A spin-4 Bose gas with collision energies 9, 2, 1, 0, 8: bounds for all particle numbers

N bosons of spin f = 4 share one spatial mode, so each has 9 states. With n_F the number of pairs of total spin F = 0, 2, 4, 6, 8,
H = 9 n₀ + 2 n₂ + n₄ + 8 n₈.
Bound the ground-state energy E_N for every N, and the energy per pair e = lim 2E_N/N².

Bounds are rounded outwards (lower ones down, upper ones up). Gaps and percentages come from the printed numbers.

The energy per pair is linear in the fractions x_F of pairs with each F, and any condensate bounds it from above. In one Zeeman state the x_F are squared Clebsch–Gordan coefficients, and the energies are about 8 for |4⟩, 4.267 for |3⟩, 3.761 for |2⟩, 3.746 for |1⟩ and 4.496 for |0⟩. The lowest has x = (0, 50/231, 180/1001, 7/33, 56/143). Among all superpositions of two Zeeman states, the following have the two lowest interior minima. The state √p |3⟩ + √(1 − p) |−2⟩ has (64/15) p² + (2689/715) (1 − p)² + (4894/2145) p(1 − p), which is at most 2.5662 at p = 0.456. The state √p |3⟩ + √(1 − p) |−1⟩ has at most (64/15) p² + 3.74559 (1 − p)² + (432/143) p(1 − p), which is at most 2.7448 at p = 0.448. Varying all 9 amplitudes gives e ≤ 2.5234, with x ≈ (0.00005, 0.19947, 0.10804, 0.44045, 0.25199).

For k = 1, …, 8, the rank-k multipole's square, N + 2 Σ R_k(F) n_F with the 6j symbol R_k(F) = 9{4 4 F; 4 4 k}, isn't negative. So G_k = Σ R_k(F) x_F ≥ −1/(N − 1), which tends to 0. Minimizing over the x_F under such conditions bounds e from below. Start from e ≥ 0 at x₆ = 1, and each time impose the violated one that gains most. Bounds come from the unrounded minima.
1. G₂ = (1540 x₀ + 883 x₂ − 230 x₄ − 791 x₆ + 784 x₈)/1540 is −0.514 there. Imposing G₂ ≥ 0 gives e ≥ 0.9450, at x₂ ≈ 0.473 and x₆ ≈ 0.527. In its place, G₃ (which was −0.15) would give 0.2458.
2. G₁ = (−20 x₀ − 17 x₂ − 10 x₄ + x₆ + 16 x₈)/20 is −0.38 there. Imposing G₁ ≥ 0 gives e ≥ 2.3829, at x₂ ≈ 0.251, x₆ ≈ 0.514 and x₈ ≈ 0.235. In its place, G₆ (which was −0.13) would give 1.0558 and G₃ (which was −0.18) would give 1.0384.
3. G₃ = (−770 x₀ − 167 x₂ + 365 x₄ − 119 x₆ + 196 x₈)/770 is −0.0741 there. Imposing G₃ ≥ 0 gives e ≥ 2.5143, at x₂ ≈ 0.202, x₄ ≈ 0.103, x₆ ≈ 0.444 and x₈ ≈ 0.251. In its place, G₆ (which was −0.020) would give 2.4375.
All 8 now hold. As Σ x_F = 1,
9 x₀ + 2 x₂ + x₄ + 8 x₈ = 3236/1287 + (548/117) G₂ + (2368/715) G₁ + (346/195) G₃ + (985/143) x₀,
so for every N, (3236/1287) N(N − 1) − (12574/1287) N ≤ 2E_N ≤ 2.5234 N(N − 1).

Unrounded, the best condensate has G₁ ≈ 0, G₂ ≈ 0.00034, G₃ ≈ 0.0040, G₄ ≈ 0.13, G₅ ≈ 0.25, G₆ ≈ 0.030, G₇ ≈ 0.12, G₈ ≈ 0.11. With its energy rounded up to 2.5234, the excess of 0.0091 over 2.5143 comes from the certificate's terms (multiplier times value in the unrounded state), led by (346/195)·0.00398 for G₃ (78%), (548/117)·0.000340 for G₂ (17%) and (985/143)·4.75×10⁻⁵ for x₀ (4%). The other 1% is rounding.

Any q of the bosons have at least the q-particle ground energy, so that energy per pair also bounds e. It can be taken for the plain H, or after subtracting the best multiples of the G_k.
q | levels | e ≥, plain | e ≥, with G_k | gap | time
2 | 5 | 0.0000 | 2.5143 | 0.81% | <1 ms
3 | 13 | 0.3995 | 2.5143 | 0.81% | 70 ms
4 | 33 | 0.7261 | 2.5143 | 0.81% | 0.2 s
6 | 151 | 1.3242 | 2.5143 | 0.81% | 0.3 s
8 | 526 | 1.7030 | 2.5143 | 0.81% | 2 s
Gaps are shares of 164/45 − 2.5234, the gain over the mean pair energy. So 2.5143 ≤ e ≤ 2.5234. With the energy capped at that upper bound, the linear program proves that the optimal condensate has x₀ ≤ 0.002 and a spin per boson, √(20 G₁), of at most 0.24.

At finite N, the bounds on E_N are:
N | ≥ (same certificate) | ≥ (linear program at this N) | ≤ (diagonalization) | ≤ (condensate)
6 | 8.4 | 9.2 | 19.9 | 37.9
8 | 31.3 | 31.3 | 47.7 | 70.7
9 | 46.5 | 46.5 | 63.7 | 90.9
12 | 107.3 | 107.3 | 129.1 | 166.6
16 | 223.5 | 223.5 | 253.2 | 302.9